Charge transfer with eight strictly correlated electrons on 9 sites of a simple cubic lattice

A finite lattice model has eight electrons, at most two per site. The sites are A (1,0,0), B (0,0,1), C (1,0,1), D (2,0,1), E (1,1,1), F (2,1,1), G (3,1,1), H (0,0,2), J (2,1,2). The Coulomb pair energy 120/r is rounded to w = 120, 85, 69, 60, 54, 49, 38, 36 at squared distances r² = 1, 2, 3, 4, 5, 6, 10, 11. A pair on one site has w = 180. For 0 ≤ x ≤ 1 the mean occupations are ρ = A 2 − x, B 0.8, C 1.3 − x, D 0.7 + x, E 0.8, F 0.7, G 0.6, H 0.5 + x, J 0.6. A plan is a mixture of configurations (lists of occupied sites) with these means, and V(x) is the least mean repulsion of any plan.

The pair energies are
    A   B   C   D   E   F   G   H   J
A 180  85 120  85  85  69  49  54  49
B     180 120  60  85  54  38 120  49
C         180 120 120  85  54  85  69
D             180  85 120  85  54  85
E                 180 120  60  69  85
F                     180 120  49 120
G                         180  36  85
H                             180  54
J                                 180

Lower bounds. For a potential u on the sites, let c be the least of repulsion minus summed u over the 2907 configurations. Averaging over a plan gives V(x) ≥ c + Σ u_i ρ_i(x), a line of slope u_D + u_H − u_A − u_C. Each u below is optimal at the stated x, and a configuration that attains c is in brackets.
1. At x = 0, u = (236, 180, 357, 203, 243, 217, 0, 48, 69) has c = 2650 − 1848 = 802 (AABCCFFH) and Σuρ = 1633.9 − 342x, so V ≥ 2435.9 − 342x.
2. At x = 1, u = (156, 138, 274, 243, 175, 214, 0, 126, 73) has c = 2446 − 1509 = 937 (AACDFFHH) and Σuρ = 1345.3 − 61x, so V ≥ 2282.3 − 61x.
3. Lines 1 and 2 cross at x ≈ 0.55, where u = (185, 116, 297, 247, 192, 214, 0, 69, 69) has c = 2348 − 1382 = 966 (AABCDFHJ) and Σuρ = 1401.1 − 166x, so V ≥ 2367.1 − 166x.
4. Lines 1 and 3 cross at x ≈ 0.39, where u = (236, 167, 348, 247, 243, 214, 0, 51, 69) has c = 2522 − 1742 = 780 (AABCDEFH) and Σuρ = 1642 − 286x, so V ≥ 2422 − 286x.
5. Lines 2 and 3 cross at x ≈ 0.81, where u = (179, 161, 303, 249, 194, 210, 0, 126, 69) has c = 2446 − 1582 = 864 (AACDFFHH) and Σuρ = 1461.6 − 107x, so V ≥ 2325.6 − 107x.
6. Lines 1 and 4 cross at x ≈ 0.25, where u = (236, 161, 342, 207, 237, 214, 0, 45, 63) has c = 2522 − 1678 = 844 (AABCDEFH) and Σuρ = 1590 − 326x, so V ≥ 2434 − 326x.
7. Lines 3 and 4 cross at x ≈ 0.46, where u = (185, 116, 297, 247, 192, 214, 0, 15, 69) has c = 2348 − 1328 = 1020 (AABCDFHJ) and Σuρ = 1374.1 − 220x, so V ≥ 2394.1 − 220x.
8. Lines 3 and 5 cross at x ≈ 0.70, where u = (185, 167, 303, 249, 194, 210, 0, 126, 69) has c = 2276 − 1424 = 852 (AABDDEHJ) and Σuρ = 1478.4 − 113x, so V ≥ 2330.4 − 113x.
9. Lines 2 and 5 cross at x ≈ 0.94, where u = (175, 157, 299, 249, 194, 214, 0, 126, 73) has c = 2446 − 1578 = 868 (AACDFFHH) and Σuρ = 1450.4 − 99x, so V ≥ 2318.4 − 99x.
10. Lines 1 and 6 cross at x ≈ 0.12, where u = (236, 164, 345, 207, 240, 217, 0, 45, 66) has c = 2522 − 1690 = 832 (AABCDEFH) and Σuρ = 1602.6 − 329x, so V ≥ 2434.6 − 329x.
11. Lines 4 and 7 cross at x ≈ 0.42, where u = (200, 131, 312, 247, 207, 214, 0, 15, 69) has c = 2326 − 1366 = 960 (AABCDEGJ) and Σuρ = 1447.6 − 250x, so V ≥ 2407.6 − 250x.
12. Lines 3 and 8 cross at x ≈ 0.69, where u = (185, 120, 301, 247, 192, 210, 0, 77, 69) has c = 2348 − 1394 = 954 (AABCDFHJ) and Σuρ = 1410.7 − 162x, so V ≥ 2364.7 − 162x.

Upper bounds. At both ends, and wherever the highest line changes, a plan attains it:
x = 0: 0.4 AABCDEGJ + 0.2 AACCEFGH + 0.1 AABCCFFH + 0.1 AABCDEFH + 0.1 AABCDEFJ + 0.1 AABCDFHJ costs 0.4·2326 + 0.2·2496 + 0.1·2650 + 0.1·2522 + 0.1·2543 + 0.1·2348 = 2435.9.
Lines 1 and 10, x = 1.3/13 = 0.1: 0.3 AABCDEGJ + 0.2 AABCDFHJ + 0.2 AACCEFGH + 0.1 AABCDEFH + 0.1 AABCDEFJ + 0.1 ABCDEFGH costs 0.3·2326 + 0.2·2348 + 0.2·2496 + 0.1·2522 + 0.1·2543 + 0.1·2286 = 2401.7.
Lines 10 and 6, x = 0.6/3 = 0.2: 0.3 AABCDEGJ + 0.2 AABCDFHJ + 0.2 ABCDEFGH + 0.1 AABCDEFH + 0.1 AACCEFGH + 0.1 AACDEFHJ costs 0.3·2326 + 0.2·2348 + 0.2·2286 + 0.1·2522 + 0.1·2496 + 0.1·2424 = 2368.8.
Lines 6 and 4, x = 12/40 = 0.3: 0.3 ABCDEFGH + 0.2 AABCDEGJ + 0.2 AABCDFHJ + 0.1 AABCDEFH + 0.1 AACDEFHJ + 0.1 AACDEGHJ costs 0.3·2286 + 0.2·2326 + 0.2·2348 + 0.1·2522 + 0.1·2424 + 0.1·2210 = 2336.2.
Lines 4 and 11, x = 14.4/36 = 0.4: 0.3 ABCDEFGH + 0.2 AABCDFHJ + 0.2 AACDEGHJ + 0.1 AABCDEGJ + 0.1 AABDDEFH + 0.1 ABCDEFHJ costs 0.3·2286 + 0.2·2348 + 0.2·2210 + 0.1·2326 + 0.1·2421 + 0.1·2355 = 2307.6.
Lines 11 and 7, x = 13.5/30 = 0.45: 0.35 ABCDEFGH + 0.2 AABCDFHJ + 0.2 AACDEGHJ + 0.05 AABDDEFH + 0.05 AABDDEHJ + 0.05 AABDEFHJ + 0.05 ABCDDEGJ + 0.05 ABCDEFHJ costs 0.35·2286 + 0.2·2348 + 0.2·2210 + 0.05·2421 + 0.05·2276 + 0.05·2243 + 0.05·2373 + 0.05·2355 = 2295.1.
Lines 7 and 3, x = 27/54 = 0.5: 0.3 ABCDEFGH + 0.2 AABCDFHJ + 0.2 AACDEGHJ + 0.1 AABDDEFH + 0.1 ABCDEFHJ + 0.1 ABDDEGHJ costs 0.3·2286 + 0.2·2348 + 0.2·2210 + 0.1·2421 + 0.1·2355 + 0.1·2091 = 2284.1.
Lines 3 and 12, x = 2.4/4 = 0.6: 0.3 ABCDEFGH + 0.2 ABDDEGHJ + 0.1 AABCDFHJ + 0.1 AABDDEHJ + 0.1 AACDEGHJ + 0.1 AACDFFHH + 0.1 ABCDEFHJ costs 0.3·2286 + 0.2·2091 + 0.1·2348 + 0.1·2276 + 0.1·2210 + 0.1·2446 + 0.1·2355 = 2267.5.
Lines 12 and 8, x = 34.3/49 = 0.7: 0.3 ABCDEFGH + 0.3 ABDDEGHJ + 0.1 AABDDEHJ + 0.1 AACDFFHH + 0.1 AACDFHHJ + 0.1 ABCDEFHJ costs 0.3·2286 + 0.3·2091 + 0.1·2276 + 0.1·2446 + 0.1·2305 + 0.1·2355 = 2251.3.
Lines 8 and 5, x = 4.8/6 = 0.8: 0.4 ABDDEGHJ + 0.2 ABCDEFGH + 0.1 AACDFFHH + 0.1 AACDFHHJ + 0.1 ABCDEFHJ + 0.1 ABDDEFHH costs 0.4·2091 + 0.2·2286 + 0.1·2446 + 0.1·2305 + 0.1·2355 + 0.1·2358 = 2240.
Lines 5 and 9, x = 7.2/8 = 0.9: 0.5 ABDDEGHJ + 0.1 AACDFFHH + 0.1 ABCDEFHJ + 0.1 ABCDFFHH + 0.1 ABDDEFHH + 0.1 ACDEFGHH costs 0.5·2091 + 0.1·2446 + 0.1·2355 + 0.1·2428 + 0.1·2358 + 0.1·2251 = 2229.3.
Lines 9 and 2, x = 36.1/38 = 0.95: 0.45 ABDDEGHJ + 0.15 ABCDFFHH + 0.15 ACDEFGHH + 0.1 ABDDEFHH + 0.1 ABDDEFHJ + 0.05 AACDFHHJ costs 0.45·2091 + 0.15·2428 + 0.15·2251 + 0.1·2358 + 0.1·2305 + 0.05·2305 = 2224.35.
x = 1: 0.4 ABDDEGHJ + 0.2 ACDEFGHH + 0.1 ABCDFFHH + 0.1 ABDDEFHH + 0.1 ABDDEFHJ + 0.1 ABDDFHHJ costs 0.4·2091 + 0.2·2251 + 0.1·2428 + 0.1·2358 + 0.1·2305 + 0.1·2256 = 2221.3.
Mixing neighbouring plans attains it in between, so V is exact throughout. Its greatest sag below its end-to-end chord is 44.5, and relative to that the largest gap was 62% with 2 lines, 18% with 3, 14% with 4, 5.2% with 5 or 6, 1.8% with 7 to 10 and 0.83% with 11.

At a kink two potentials are optimal, so their difference stops a combination of counts n from fluctuating:
x | slope | in every optimal plan
0.1 | −342 → −329 | 7n(D) + 3n(AFG) − 9n(C) − 13n(B) = −6, and also n(BC) = 2
0.2 | −329 → −326 | n(ADGH) = 4
0.3 | −326 → −286 | 17n(D) − 3n(AFG) = 8
0.4 | −286 → −250 | n(DFGJ) = 3
0.45 | −250 → −220 | n(ABCE) = 4
0.5 | −220 → −166 | n(H) = 1
0.6 | −166 → −162 | 2n(H) + n(BC) − n(F) = 3
0.7 | −162 → −113 | 49n(H) + 47n(B) + 2n(CDE) = 102, and also n(BH) = 2
0.8 | −113 → −107 | n(AB) = 2
0.9 | −107 → −99 | n(FJ) − n(ABC) = −1
0.95 | −99 → −61 | 25n(C) + 19n(ABE) + 6n(D) = 69, and also n(ABCE) = 3
For any bias b between −220 and −166, V(x) − bx is least at x = 0.5.